Effective mass along ∇z from the ground state's density, in a base-centred orthorhombic lattice with space group C222₁

In the infinite continuum, H = −∇² + (∇²√ρ)/√ρ has ground state √ρ, where

ρ = 1 + 0.4 C₁ − 0.8 C₂ − 0.8 C₃
C₁ = cos x cos y
C₂ = cos x sin y sin z
C₃ = sin x cos y cos z

The coordinates are the phases of the reciprocal basis vectors, in which ∇² = ∂x² + 0.75∂y² + 1.25∂z². For small k along ∇z the lowest band is φ|k|². Bound φ = m/m*, which is also a mean-field condensate's superfluid fraction at this density.

Bounds are rounded outwards (lower ones down, upper ones up). Percentages come from the printed numbers.

For periodic u, the state √ρ exp(iκ(z + u)) has energy κ²J, where J = ⟨ρ|∇(z + u)|²⟩ is a mean over the cell. The best u is exact to order κ², so φ = min J/1.25. Subdividing the cell proves 0.1 ≤ ρ ≤ 1.9, so φ ≥ 0.1. By Cauchy–Schwarz, any conserved current also gives a lower bound. A uniform one gives φ ≥ 1/⟨1/ρ⟩ ≥ 0.72, and straight streamlines (Leggett) the mean of each line's harmonic mean, φ ≥ 0.80. At fixed z, ρ averages to 1, so no u(z) improves on φ ≤ 1.

Any u has a residual r = ∇·ρ∇(z + u), and correcting it would lower J by exactly ⟨r (−∇·ρ∇)⁻¹ r⟩. Replacing ρ there by its extremes puts the minimum between J − R/0.1 and J − R/1.9, where R = ⟨r (−∇²)⁻¹ r⟩. These twelve waves are needed, with −∇²f = tf:

wave | t | mean square
f₁ = sin x cos y sin z | 3 | 1/8
f₂ = cos x sin y cos z | 3 | 1/8
f₃ = sin 2y cos z | 4.25 | 1/4
f₄ = sin 2z | 5 | 1/2
f₅ = sin 2x sin z | 5.25 | 1/4
f₆ = sin 2x sin 2y | 7 | 1/4
f₇ = cos 2y sin 2z | 8 | 1/4
f₈ = sin 2x cos 2y sin z | 8.25 | 1/8
f₉ = cos 2x sin 2y cos z | 8.25 | 1/8
f₁₀ = cos 2x sin 2z | 9 | 1/4
f₁₁ = sin 2x sin 2y cos 2z | 12 | 1/8
f₁₂ = cos 2x cos 2y sin 2z | 12 | 1/8

∇z·∇C₁ = 0, ∇z·∇C₂ = 1.25 f₂ and ∇z·∇C₃ = −1.25 f₁. So u = 0 has r = f₁ − f₂ and R = 1²×(1/8)/3 + 1²×(1/8)/3 ≈ 0.08333, giving 0.333 ≤ φ ≤ 0.965, which gains nothing from below. Next vary u in f₁ and f₂.

−∇·(C₁∇f₁) = (13/16) f₅ + (19/16) f₈
−∇·(C₂∇f₁) = (7/16) f₆ − (3/4) f₁₁
−∇·(C₃∇f₁) = (5/16) f₄ + (1/2) f₇ − (9/16) f₁₀ − (3/4) f₁₂
−∇·(C₁∇f₂) = (11/16) f₃ + (19/16) f₉
−∇·(C₂∇f₂) = (5/16) f₄ − (1/2) f₇ + (9/16) f₁₀ − (3/4) f₁₂
−∇·(C₃∇f₂) = (7/16) f₆ + (3/4) f₁₁

With coefficients c₁ and c₂, J = 1.25 − 0.25 c₁ + 0.25 c₂ + 0.375 c₁² + 0.375 c₂². Near its minimum, u = 0.33 f₁ − 0.33 f₂ has J ≈ 1.1667 and
r = 0.01 f₁ − 0.01 f₂ + 0.09075 f₃ − 0.10725 f₅ + 0.264 f₇ − 0.15675 f₈ + 0.15675 f₉ − 0.297 f₁₀ − 0.396 f₁₁.
Then R ≈ 0.00805 (its largest parts being 30% from f₁₀, 27% from f₇ and 20% from f₁₁), so 0.868 ≤ φ ≤ 0.930. The best u has the symmetry of ∇z·∇ρ, and all such waves up to a cutoff give:

symmetrized waves in u | J/1.25 ≤ | φ ≥ | φ ≤ | width/(1 − φ) | time
3 with t ≤ 3 | 0.934 | 0.867 | 0.930 | 83% | 1 ms
8 with t ≤ 6.75 | 0.933 | 0.872 | 0.930 | 76% | 0.9 ms
19 with t ≤ 11 | 0.928 | 0.904 | 0.927 | 30% | 1 ms
43 with t ≤ 19 | 0.9250 | 0.9198 | 0.9248 | 6.6% | 1 ms
96 with t ≤ 32 | 0.92433 | 0.92329 | 0.92428 | 1.3% | 3 ms
213 with t ≤ 53.25 | 0.92418 | 0.92399 | 0.92417 | 0.24% | 7 ms
469 with t ≤ 91 | 0.924147 | 0.924126 | 0.924145 | 0.025% | 15 ms

So 1.082081 ≤ m*/m ≤ 1.082104. Second order in ρ − 1 gives 1 − 0.08333/1.25, which is provably too high, by about 12% of 1 − φ. Along ∇x, φ lies in [0.9129, 0.9130], so that direction is heavier. Along ∇y, φ lies in [0.9354, 0.9355], so that direction is lighter.

Changing the modulation gives:

ρ | second order | certified φ
1 + 0.2 C₁ − 0.4 C₂ − 0.4 C₃ | 0.9833 | [0.9828, 0.9829]
1 − 0.8 C₂ − 0.8 C₃ | 0.9333 | [0.9269, 0.9270]
1 + 0.4 C₁ − 0.8 C₃ | 0.9667 | [0.9632, 0.9633]
1 + 0.4 C₁ − 0.8 C₂ | 0.9667 | [0.9632, 0.9633]